From DQ towards DQG, one inequality at a time: sulfur difluoride (SF₂) with S–F at 3.2 Å, (4e, 4o)

The model geometry is C2v, with these bond lengths in Å: each S–F 1.61. Angle: F1–S–F2 99°. From there S–F1 and S–F2 are set to 3.2 Å, the pieces moving rigidly. H is the Coulomb Hamiltonian of 4 electrons in the 4 natural orbitals of a ¹A₁ CASSCF/cc-pVDZ solution, with 15 inner orbitals (7 a₁, 1 a₂, 3 b₁, 4 b₂) kept full. This finite model is defined by its integrals in double precision, and its lower bounds say nothing about the continuum.

Orbitals (C2v labels; main atomic weights):
1 (b₂), 2 (a₁): σ(S–F); F 2p 52%, S 3p 48%
3 (a₁), 4 (b₂): σ*(S–F); S 3p 52%, F 2p 48%

The determinant Φ with occupations |2200⟩ lies at −595.7732 hartree. E is H's lowest singlet eigenvalue, in millihartree (mEh) from there, and −E will be called the correlation energy. Starting from the DQ lower bound, how much does each short violated inequality of type G buy?

Energy bounds are rounded outwards (lower ones down, upper ones up). The gaps and percentages that follow come from the printed numbers.

⟨H⟩ is linear in the one- and two-electron density matrices (the moments), so its minimum under conditions that every state obeys is a lower bound, here certified in interval arithmetic. The minimizing moments are called the optimum. With annihilators a, occupations n = a†a and their total N, ⟨B†B⟩ ≥ 0 for any linear combination B of monomials aa (D), a†a† (Q) or a†a (G). The moments are spin-invariant, and obey the sum rules ⟨X(N − 4)⟩ = ⟨XS_z⟩ = 0 for X = 1 or a†a.

Full CI (12 ¹A₁ functions) gives a state Ψ with the leading weights |2200⟩ 0.2687, |1111⟩ 0.2441, |2020⟩ 0.1788, |0202⟩ 0.1699, |0022⟩ 0.1376, |2002⟩ 0.0005 and occupations 1.140, 1.122, 0.878, 0.860. With such a weight, Φ may lie well above the Hartree–Fock determinant, which would make relative gaps look smaller. Ψ proves E ≤ −464.480 and is numerically exact, so a lower bound's gap to that is its own slack. DQ gives E ≥ −672.9, a gap of 45% of the correlation energy, and DQG gives E ≥ −465.748 (0.27%, in 0.03 s). Each step below finds a few monomials that expose a violation in the last optimum, imposes the condition on all their combinations (a small block of its matrix), and minimizes again. Progress is given as a share of the way from DQ to DQG. Moments are uncertified, and those of the DQ optimum include the occupations 1.000, 1.000, 1.000, 1.000.

Step 1. The optimum violates G on orbitals 1, 2 [σ(S–F)] and 3, 4 [σ*(S–F)]. Take B₁ = a†₂↓a₃↓ and B₂ = a†₁↑a₄↑.
rounded mean of | Ψ | DQ
B₁†B₁ = (1−n₂↓)n₃↓ = n₃↓ − n₂↓n₃↓ | 0.357 | 0.000
B₂†B₂ = (1−n₁↑)n₄↑ = n₄↑ − n₁↑n₄↑ | 0.348 | 0.000
B₁†B₂ = a†₃↓a₂↓a†₁↑a₄↑ = −a†₁↑a†₃↓a₄↑a₂↓ | 0.110 | 0.750
In the last column B₁ has a mean square of about zero, which by Cauchy–Schwarz leaves no room for such a cross term. For B = B₁ − B₂, ⟨B†B⟩ = 0.000 + 0.000 − 2×0.750 = −1.500, against 0.485 in Ψ. Then E ≥ −672.8, up by 0.1, and 0.05% of the way.

Step 2. The optimum violates G on orbitals 1, 2 [σ(S–F)] and 3, 4 [σ*(S–F)]. Take B₁ = a†₄↓a₃↓ and B₂ = a†₁↑a₂↑.
rounded mean of | Ψ | after step 1
B₁†B₁ = n₃↓(1−n₄↓) = n₃↓ − n₃↓n₄↓ | 0.284 | 0.001
B₂†B₂ = (1−n₁↑)n₂↑ = n₂↑ − n₁↑n₂↑ | 0.275 | 0.001
B₁†B₂ = a†₃↓a₄↓a†₁↑a₂↑ = a†₁↑a†₃↓a₄↓a₂↑ | 0.238 | 0.501
In the last column the cross term's size exceeds the Cauchy–Schwarz limit √(0.001×0.001) = 0.001. For B = B₁ − B₂, ⟨B†B⟩ = 0.001 + 0.001 − 2×0.501 = −1.000, against 0.083 in Ψ. Then E ≥ −672.8, with no visible gain.

Step 3. The optimum violates G on orbitals 2 [σ(S–F)] and 4 [σ*(S–F)]. Take B₁ = a†₄↑a₂↓ and B₂ = a†₂↑a₄↓.
rounded mean of | Ψ | after step 2
B₁†B₁ = n₂↓(1−n₄↑) = n₂↓ − n₂↓n₄↑ | 0.293 | 0.250
B₂†B₂ = (1−n₂↑)n₄↓ = n₄↓ − n₂↑n₄↓ | 0.162 | 0.250
B₁†B₂ = a†₂↓a₄↑a†₂↑a₄↓ = −a†₂↑a†₂↓a₄↓a₄↑ | 0.019 | −0.499
In the last column the cross term's size exceeds the Cauchy–Schwarz limit √(0.250×0.250) = 0.250. For B = B₁ + B₂, ⟨B†B⟩ = 0.250 + 0.250 − 2×0.499 = −0.498, against 0.493 in Ψ. Then E ≥ −666.2, up by 6.6, and 3.2% of the way.

Step 4. The optimum violates G on orbitals 2 [σ(S–F)] and 4 [σ*(S–F)]. Take B₁ = a†₄↑a₄↓ and B₂ = a†₂↑a₂↓.
rounded mean of | Ψ | after step 3
B₁†B₁ = (1−n₄↑)n₄↓ = n₄↓ − n₄↑n₄↓ | 0.122 | −0.007
B₂†B₂ = (1−n₂↑)n₂↓ = n₂↓ − n₂↑n₂↓ | 0.122 | −0.008
B₁†B₂ = a†₄↓a₄↑a†₂↑a₂↓ = a†₂↑a†₄↓a₄↑a₂↓ | −0.075 | −0.241
The last column's −0.008 for B₂ is already impossible, and the cross term makes it worse. For B = B₁ + B₂, ⟨B†B⟩ = −0.007 − 0.008 − 2×0.241 = −0.497, against 0.094 in Ψ. Then E ≥ −658.4, up by 7.8, and 7.0% of the way.

Step 5. The optimum violates G on orbitals 2 [σ(S–F)] and 3 [σ*(S–F)]. Take B₁ = a†₃↓a₂↓ and B₂ = a†₂↑a₃↑.
rounded mean of | Ψ | after step 4
B₁†B₁ = n₂↓(1−n₃↓) = n₂↓ − n₂↓n₃↓ | 0.479 | 0.002
B₂†B₂ = (1−n₂↑)n₃↑ = n₃↑ − n₂↑n₃↑ | 0.357 | 0.002
B₁†B₂ = a†₂↓a₃↓a†₂↑a₃↑ = a†₂↑a†₂↓a₃↓a₃↑ | −0.372 | −0.498
In the last column the cross term's size exceeds the Cauchy–Schwarz limit √(0.002×0.002) = 0.002. For B = B₁ + B₂, ⟨B†B⟩ = 0.002 + 0.002 − 2×0.498 = −0.992, against 0.092 in Ψ. Then E ≥ −658.3, up by 0.1, and 7.0% of the way.

Step 6. The optimum violates G on orbitals 1, 2 [σ(S–F)]. Take B₁ = a†₁↑a₂↓ and B₂ = a†₂↑a₁↓.
rounded mean of | Ψ | after step 5
B₁†B₁ = (1−n₁↑)n₂↓ = n₂↓ − n₁↑n₂↓ | 0.188 | 0.007
B₂†B₂ = n₁↓(1−n₂↑) = n₁↓ − n₁↓n₂↑ | 0.197 | 0.007
B₁†B₂ = a†₂↓a₁↑a†₂↑a₁↓ = −a†₂↑a†₂↓a₁↓a₁↑ | −0.018 | 0.490
In the last column the cross term's size exceeds the Cauchy–Schwarz limit √(0.007×0.007) = 0.007. For B = B₁ − B₂, ⟨B†B⟩ = 0.007 + 0.007 − 2×0.490 = −0.966, against 0.421 in Ψ. Then E ≥ −656.4, up by 1.9, and 8.0% of the way.

Step 7. The optimum violates G on orbitals 1, 2 [σ(S–F)] and 3, 4 [σ*(S–F)]. Take B₁ = a†₃↑a₂↑, B₂ = a†₁↑a₄↑ and B₃ = a†₂↓a₃↓.
rounded mean of | Ψ | after step 6
B₁†B₁ = n₂↑(1−n₃↑) = n₂↑ − n₂↑n₃↑ | 0.479 | 0.288
B₂†B₂ = (1−n₁↑)n₄↑ = n₄↑ − n₁↑n₄↑ | 0.348 | 0.237
B₃†B₃ = (1−n₂↓)n₃↓ = n₃↓ − n₂↓n₃↓ | 0.357 | 0.237
B₁†B₂ = a†₂↑a₃↑a†₁↑a₄↑ = −a†₁↑a†₂↑a₄↑a₃↑ | −0.117 | 0.261
B₁†B₃ = a†₂↑a₃↑a†₂↓a₃↓ = a†₂↑a†₂↓a₃↓a₃↑ | −0.372 | −0.261
B₂†B₃ = a†₄↑a₁↑a†₂↓a₃↓ = −a†₂↓a†₄↑a₃↓a₁↑ | 0.110 | 0.237
For B = B₁ − B₂ + B₃, the last column gives ⟨B†B⟩ = 0.288 + 0.237 + 0.237 − 2×0.261 − 2×0.261 − 2×0.237 = −0.756, against 0.454 in Ψ. Then E ≥ −625.2, up by 31.2, and 23% of the way.

Step 8. The optimum violates G on orbitals 1, 2 [σ(S–F)] and 3, 4 [σ*(S–F)]. Take B₁ = a†₄↑a₂↓ and B₂ = a†₁↑a₃↓.
rounded mean of | Ψ | after step 7
B₁†B₁ = n₂↓(1−n₄↑) = n₂↓ − n₂↓n₄↑ | 0.293 | 0.185
B₂†B₂ = (1−n₁↑)n₃↓ = n₃↓ − n₁↑n₃↓ | 0.162 | 0.167
B₁†B₂ = a†₂↓a₄↑a†₁↑a₃↓ = a†₁↑a†₂↓a₄↑a₃↓ | −0.137 | −0.511
In the last column the cross term's size exceeds the Cauchy–Schwarz limit √(0.185×0.167) = 0.176. For B = B₁ + B₂, ⟨B†B⟩ = 0.185 + 0.167 − 2×0.511 = −0.670, against 0.181 in Ψ. Then E ≥ −603.3, up by 21.9, and 34% of the way.

Step 9. The optimum violates G on orbitals 1, 2 [σ(S–F)] and 3, 4 [σ*(S–F)]. Take B₁ = a†₄↓a₁↓, B₂ = a†₁↑a₄↑ and B₃ = a†₂↑a₃↑.
rounded mean of | Ψ | after step 8
B₁†B₁ = n₁↓(1−n₄↓) = n₁↓ − n₁↓n₄↓ | 0.488 | 0.405
B₂†B₂ = (1−n₁↑)n₄↑ = n₄↑ − n₁↑n₄↑ | 0.348 | 0.339
B₃†B₃ = (1−n₂↑)n₃↑ = n₃↑ − n₂↑n₃↑ | 0.357 | 0.339
B₁†B₂ = a†₁↓a₄↓a†₁↑a₄↑ = a†₁↑a†₁↓a₄↓a₄↑ | −0.371 | −0.393
B₁†B₃ = a†₁↓a₄↓a†₂↑a₃↑ = −a†₁↓a†₂↑a₄↓a₃↑ | 0.137 | 0.419
B₂†B₃ = a†₄↑a₁↑a†₂↑a₃↑ = −a†₂↑a†₄↑a₃↑a₁↑ | −0.128 | 0.153
For B = B₁ + B₂ − B₃, the last column gives ⟨B†B⟩ = 0.405 + 0.339 + 0.339 − 2×0.393 − 2×0.419 − 2×0.153 = −0.847, against 0.433 in Ψ. Then E ≥ −581.7, up by 21.6, and 44% of the way.

Step 10. The optimum violates G on orbitals 3, 4 [σ*(S–F)]. Take B₁ = a†₃↑a₄↑ and B₂ = a†₄↓a₃↓.
rounded mean of | Ψ | after step 9
B₁†B₁ = (1−n₃↑)n₄↑ = n₄↑ − n₃↑n₄↑ | 0.275 | 0.192
B₂†B₂ = n₃↓(1−n₄↓) = n₃↓ − n₃↓n₄↓ | 0.284 | 0.185
B₁†B₂ = a†₄↑a₃↑a†₄↓a₃↓ = a†₄↑a†₄↓a₃↓a₃↑ | 0.018 | −0.316
In the last column the cross term's size exceeds the Cauchy–Schwarz limit √(0.192×0.185) = 0.188. For B = B₁ + B₂, ⟨B†B⟩ = 0.192 + 0.185 − 2×0.316 = −0.255, against 0.595 in Ψ. Then E ≥ −580.8, up by 0.9, and 44% of the way.

Some later steps, taken in the same way:
step | type | the block's lowest eigenvalue | E ≥ | of the way | gap over −E
15 | G | −0.030 | −575.3 | 47% | 24%
20 | G | −0.00046 | −575.1 | 47% | 24%
22 | G | −0.00017 | −575.1 | 47% | 24%

At step 10, withdrawing the block of step 1, 2, 3, 4, 5, 6, 7, 8, 9 or 10 would cost under 0.1, under 0.1, under 0.1, 2.1, under 0.1, under 0.1, 25.4, 27.0, 22.5 or 0.9 mEh. After step 22 the search finds nothing more to add. After step 22, the whole matrix still has an eigenvalue of −0.71 in G.